Ground state of 18 particles with the inverse-cube repulsion 1/r³ on a spherical cap

18 identical classical particles lie on the part z ≥ 1/2 of the sphere ρ² + z² = 1 (ρ is the distance from the z axis). Each of the 153 pairs adds v = 1/r³, with r the straight-line distance. Enclose the lowest energy E₀ over all configurations.

Bounds, including the cost of any other n, are rounded outwards (lower ones down, upper ones up). Gaps come from the printed bounds.

The tangent in r² at r = 1.26 gives v ≥ 1.2497 − 0.47233r² (rounded outwards). All points lie in a ball of squared radius 0.75, so Σ_pairs r² ≤ 243, and E₀ ≥ 76. A regular 18-gon at ρ = 0.86 has the distances 0.299, 0.588, 0.86, 1.106, 1.318, 1.49, 1.616, 1.694, 1.72. Unrounded, they give v = 37.5, 4.91, 1.57, 0.740, 0.437, 0.303, 0.237, 0.206, 0.197, so E₀ ≤ 829.

The best of 600 numerical descents (point group Cs), with its particles grouped by place on the meridian, and with distances and energies from the unrounded positions:
particles | ρ | z | azimuths φ (°) | nearest r | Σv within
1 | 0.005 | 1 | 147 | 0.548 | 0
6 | 0.53 | 0.848 | 27 87 147 208 268 327 | 0.49 to 0.52 | 50.70
11 | 0.866 | 0.5 | 0 33 65 99 131 164 196 229 262 295 327 | 0.48 to 0.49 | 118.05
Pairs between rows add 35.86 (1 with 2), 11.00 (1 with 3), 138.81 (2 with 3). The total, verified and rounded up, gives E₀ ≤ 354.42.

Let K(x, x′) = Σ_m K_m(s, s′) cos m(φ − φ′), s being the place on the meridian. If each K_m is a positive semidefinite form in a few functions of s, then Σ_ij K, with i = j included, is a sum of squares. Subtracting it and sharing the one-body terms among the pairs gives E₀ ≥ 153 min [v − 2K(x, x′) + W(x) + W(x′)] with W = −K(x, x)/17. With functions adapted to the trial configuration above, a semidefinite program picks K at sampled positions, and the minimum is then bounded rigorously on small cells that cover all positions. Its dual, the relaxed optimum, is a pair distribution that no configuration need have. The table gives its (uncertified) particle count and mean z in zones cut midway between the rows above. Gaps are relative to 18a|v′(a)| = 468, with a = 0.487 the median nearest distance.
functions for m = 0, 1, … | relaxed optimum | lower bound | gap | seconds
3 2 1 1 | 1.1 at 0.97, 0.92 at 0.91, 15.98 at 0.5 | 196 | 34% | 6.2
4 3 2 2 1 1 | 0.38 at 0.97, 4.03 at 0.89, 13.59 at 0.5 | 289.1 | 14% | 6.2
6 4 3 3 3 2 2 1 1 | 1 at 1, 5.45 at 0.85, 11.55 at 0.5 | 348.95 | 1.2% | 6.0
7 6 5 5 4 4 3 3 3 2 2 1 1 | 1 at 1, 5.77 at 0.85, 11.23 at 0.5 | 353.33 | 0.23% | 11
10 8 8 7 7 6 6 5 5 4 4 3 3 2 2 1 1 1 1 | 1 at 1, 5.76 at 0.85, 11.24 at 0.5 | 353.58 | 0.18% | 13

A harmonic costs nothing on a thin ring where its own sum vanishes. On the trial's largest row, the unrounded angles give Σ_ij cos m(φ − φ′) = 0.0002, 2×10⁻⁹, 0, 2×10⁻⁵, 0.02, 0.03, 2×10⁻⁵, 0, 6×10⁻⁷, 0.02, 120.78, 0.02, 3×10⁻⁶, 1×10⁻⁷ for m = 1 to 14. Of the best kernel's gap of 0.84 (with shares from unrounded values), 49% is the trial's Σ_ij K, led by m = 0 (19%), m = 6 (10%), m = 11 (9%) and m = 12 (7%). Passing from sampled positions to whole cells loses 22%, and the rest is pairs above the minimum.

The number n of particles with z > cos(25π/96) ≈ 0.684 is 7 in the trial and 6.76 in the best kernel's relaxed optimum. Once n is fixed, pairs with two, one or no particles there can have separate minima. For n = 7 a new kernel gives 21 × 2.85447 + 77 × 2.33952 + 55 × 2.07197 ≥ 354.04. One more kernel is made for n = 0 to 6 together and one for n = 8 to 18 together (51 s in all), and each n takes the best bound from any kernel, the earlier ones included:
n | E, at least
0 to 4 | 379.53
5 | 369.43
6 | 357.44
7 | 354.04
8 | 365.84
9 | 379.19
10 to 18 | 391.23
Every ground state thus has n = 7, and any other n costs at least 3 more. In all, 354.04 ≤ E₀ ≤ 354.42, a gap of 0.081% against the tangent's 59%.